Barta's bound for the Heisenberg model on a 14-site fragment of the honeycomb lattice

For 14 spins 1/2, H = Σ Sᵢ·Sⱼ over 13 bonds: 1–2, 1–3, 3–4, 4–6, 5–6, 5–8, 6–9, 7–10, 9–10, 9–11, 11–12, 12–14, 13–14. Bound the lowest energy E with total Sᶻ = 0, and the step from E to the lowest energy with Sᶻ = 1.

Bounds are rounded outwards (lower ones down, upper ones up) unless marked “about”. Errors and the step's range come from the printed bounds.

Rotating the sublattice {1,4,5,7,9,12,13} by π about z (Marshall) makes every exchange element −1/2, so E ≥ min Hψ/ψ for any ψ > 0 on the 3432 configurations with 7 spins down. By Lieb–Mattis the ground state has spin (7 − 7)/2 = 0, so E is its energy. If a counts antiparallel bonds, ψ = 1 has Hψ/ψ = 3.25 − a. As a is at most 13 and averages 13×2×7×7/(14×13) = 7, −9.75 ≤ E ≤ −3.750.

Take ψ = tᵃ with t = 1.37. Exchanging an antiparallel bond's spins adds −½t^(the change in a) to the diagonal energy. The worst configuration at each a:
a | configurations | down spins of the worst | Hψ/ψ
13 | 2 | {1,4,5,7,9,12,13} | −3.25 − ½(4t⁻¹ + 4t⁻² + 4t⁻³ + t⁻⁴) ≥ −6.696
12 | 12 | {1,4,7,8,9,12,13} | −2.75 − ½(t + 4t⁻¹ + 5t⁻² + 2t⁻³) ≥ −6.616
11 | 64 | {1,4,8,9,10,12,13} | −2.25 − ½(2t + 1 + 4t⁻¹ + 4t⁻²) ≥ −6.646
10 | 196 | {1,5,6,7,9,12,13} | −1.75 − ½(t³ + t + 1 + 5t⁻¹ + 2t⁻²) ≥ −6.579
9 | 402 | {1,4,5,6,7,12,13} | −1.25 − ½(t⁴ + 2t + 2 + 2t⁻¹ + 2t⁻²) ≥ −6.645
8 | 648 | {2,3,8,9,10,11,13} | −0.75 − ½(t⁴ + t² + 3t + 1 + t⁻¹ + t⁻²) ≥ −6.637
7 | 784 | {1,3,8,9,10,11,13} | −0.25 − ½(t⁴ + 2t² + 4t) ≥ −6.629
6 | 632 | {1,3,5,7,8,11,12} | 0.25 − ½(2t³ + 2t² + 2t) ≥ −5.569
5 | 418 | {1,2,5,7,8,11,12} | 0.75 − ½(2t³ + 2t² + t) ≥ −4.384
4 | 204 | {1,2,5,6,8,9,11} | 1.25 − ½(2t³ + 2t²) ≥ −3.199
3 | 64 | {1,2,3,7,9,10,11} | 1.75 − ½(t⁴ + 2t²) ≥ −1.889
2 | 4 | {4…10} | 2.25 − ½(t³ + t²) ≥ 0.025
1 | 2 | {1…6,8} | 2.75 − ½(t⁴) ≥ 0.988
So E ≥ −6.696. Raising t worsens the row a = 9, and lowering it a = 13. Numerically, those values of a hold 16% and 7.8% of the true state's weight.

For comparison, H is the sum of the stars of 1, 2 and 3 bonds around {1,4,5,7,9,12,13}, with the minima −(1 + 2)/4, −(2 + 2)/4 and −(3 + 2)/4, so E ≥ −2×0.75 − 4×1 − 1.25 = −6.75.

The eigenvector certifies −5.99915 ≤ E ≤ −5.99914. Barta's and Rayleigh's bounds, each optimized, with parameters counted after symmetry and errors relative to that upper end:
  tᵃ (1 parameter): −6.674 (11%) and −5.560 (7.3%)
  a factor per bond (7 parameters): −6.422 (7.0%) and −5.856 (2.4%)
  + pairs at distance 2 (14 parameters, 0.1 s): −6.351 (5.9%) and −5.916 (1.4%)
  + all pairs (42 parameters, 0.4 s): −6.089 (1.5%) and −5.9965 (0.044%)
Rayleigh's best t is about 1.771, and at its unrounded value Barta's bound is about −11.8.

With 6 spins down, such functions give [−5.836, −5.72]. So by them alone the singlet–triplet gap lies between −5.836 + 5.9965 = 0.1605 and −5.72 + 6.089 = 0.369. That sector's eigenvector certifies [−5.72414, −5.72413], and the two eigenvectors narrow the difference to [0.275, 0.27502].